The dipole moment μ_z of H₃PS from energy bounds alone

H₃PS has P–S in that order along the threefold axis z, and one H in the yz plane. It has P–H = 1.43 Å, P–S = 1.95 Å and ∠HPS = 119°. Ĥ is the Coulomb Hamiltonian of 12 electrons (22 more are frozen) in 9 orbitals: 8a₁² 3e⁴ 9a₁² 4e⁴ of Hartree–Fock (RHF) in cc-pVDZ, and the lowest 3 of the 4 virtual combinations closest to the STO-3G space. Its rounded integrals define a finite-basis problem, not the continuum one. Energies are in mEh, with totals counted from E(RHF) = −740.005 Eh. The Fock levels are 8a₁ −820 (41% on S), 3e −587 (52% on H), 9a₁ −496 (61% on S), 4e −345 (90% on S), 10a₁ 306 (42% on S) and 5e 367 (55% on P). Percentages are uncertified weights of orbitals on sets of like atoms and, below, of vectors in excitations i → a of the RHF determinant (only the largest are listed).

ψ is the lowest of 1292 ¹A′ states (in Cs), and A is the dipole moment μ_z, Σqz over all charges q, about the centre of nuclear charge (in D). Operators are projected on these states. Enclose ⟨A⟩ in ψ from the concavity of the lowest energy of Ĥ + λA, using a sharp floor under the second level and these trial states, found anew at each λ in fixed orbitals: configuration interaction truncated by excitation rank. Bounds are rounded outwards. Widths are taken from the printed bounds; other table entries, intermediate steps and diagnostics use unrounded values.

As exceptions, the worked example's bounds on ⟨A⟩, its δ, each λ* and ratios quoted in the text come from the printed numbers. The Ritz bound U is rounded up, and Temple's L down.

Shell by shell, RHF gives −10.251 (frozen electrons) + 2×1.703 (8a₁) + 4×5.634 (3e) − 2×2.786 (9a₁) − 4×3.592 (4e) ≈ −4.25. A's spectrum lies between A₋ = −26.6 and A₊ = 48. With ψ as a trial state, the lowest ¹A′ level of Ĥ + λ(A + 4.2) obeys E₀(λ) ≤ E₀(0) + λ(⟨A⟩ + 4.2). So ⟨A⟩ is enclosed by a Ritz bound U ≥ E₀(0) and Temple's L = E − σ²/(β − E) ≤ E₀(±λ), where E and σ are a trial state's mean energy and spread. β is the second level (at λ = 0, 95% 4e → 10a₁) rounded down, and is proved by an untimed Cholesky factorization after lifting the lowest state. λ is in mEh per D.

CISDT (394 functions) has U = −35.85. At λ = 5, L = −37.268 − 35.678²/(326 + 37.268) ≈ −40.78, so ⟨A⟩ ≥ −4.2 + (−40.78 + 35.85)/5 ≈ −5.2. At λ = −5, L = −38.737 − 36.922²/(291 + 38.737) ≈ −42.88, so ⟨A⟩ ≤ −4.2 + (−35.85 + 42.88)/5 ≈ −2.7.
λ | E | σ | β | L | ⟨A⟩
−20 | −75.49 | 38.0 | 215 | −80.47 | ≤ −1.9
−10 | −46.14 | 37.4 | 269 | −50.58 | ≤ −2.7
−5 | −38.74 | 36.9 | 291 | −42.88 | ≤ −2.7
−2 | −36.48 | 36.6 | 303 | −40.43 | ≤ −1.9
−1 | −36.08 | 36.5 | 306 | −39.98 | ≤ 0.0
0 | −35.86 | 36.3 | 310 | −39.68 | –
1 | −35.80 | 36.2 | 313 | −39.57 | ≥ −8.0
2 | −35.92 | 36.1 | 317 | −39.62 | ≥ −6.1
5 | −37.27 | 35.7 | 326 | −40.78 | ≥ −5.2
10 | −42.74 | 34.9 | 339 | −45.95 | ≥ −5.3
20 | −65.06 | 33.5 | 354 | −67.74 | ≥ −5.8

Summed over excited states, the uncertified curvature −E₀″(0) is χ = 2×1.39²/455 (66% 4e → 5e) + 2×6.81²/589 (65% 9a₁ → 10a₁) + 2×1.23²/811 (60% 8a₁ → 10a₁) + … ≈ 0.171. If the uncertainty δ = U − L(0) = 3.83 and χ stayed constant, ±λ would give a width of 2δ/λ + χλ, which is least, 2.3, at λ* = √(7.66/0.171) ≈ 6.7. Of the actual 2.5, rounding aside, about 55% comes from the errors of L, 36% from curvature and the rest from the error of U.

For each trial space, trying round λ in a range set by λ*, the excitation gap and A's spread, and with the width in units of 0.193, the distance from RHF's −4.250 to the uncertified true −4.057:
trial | dimension | ms each | δ | λ* | best λ tried | lower | upper | width
RHF | 1 | <0.1 | 150 | 42 | ±20 | −15 | 13 | 150
CISD | 102 | 0.7 | 7.4 | 9.3 | ±10 | −5.8 | −2.2 | 19
CISDT | 394 | 8 | 3.8 | 6.7 | ±5 | −5.2 | −2.7 | 13
CISDTQ | 879 | 65 | 0.10 | 1.1 | ±1 | −4.25 | −3.86 | 2.0
CISDTQ5 | 1197 | 180 | 0.016 | 0.43 | ±0.5 | −4.14 | −3.98 | 0.83

From CISDT to CISDTQ5, δ shrinks 240-fold and the width 16-fold. The RHF value, −4.2499, is first excluded by CISDTQ5, and that proves that correlation in this space raises ⟨A⟩ by 0.10 to 0.27 D. ⟨A⟩ is negative, as CISD is the first to prove. Of the uncertified shift, 0.193, changes of occupation (chiefly 3e −0.027, 9a₁ −0.012, 4e −0.014, 10a₁ +0.020 and 5e +0.038) supply 0.111. The other 0.082 is off-diagonal, A_pq times the density matrix, with its largest terms from 4e–5e (4×2.59×0.0186 ≈ 0.19), 3e–5e (4×1.14×(−0.00951) ≈ −0.043) and 3e–4e (4×2.58×(−0.00356) ≈ −0.037).

Varying P–S, with new orbitals but λ kept near its best value above, CISDTQ5 gives:
P–S | RHF value | β − U | δ | λ | lower | upper
1.70 Å | −2.82 | 480 | 0.017 | ±0.5 | −2.77 | −2.62
1.95 Å | −4.25 | 346 | 0.016 | ±0.5 | −4.14 | −3.98
2.30 Å | −5.14 | 180 | 0.044 | ±0.5 | −5.29 | −5.00
2.60 Å | −4.74 | 101 | 0.098 | ±1 | −5.29 | −4.81
3.10 Å | −3.2 | 45 | 0.31 | ±2 | −3.76 | −2.93

So ⟨A⟩ falls at each step up to 2.30 Å.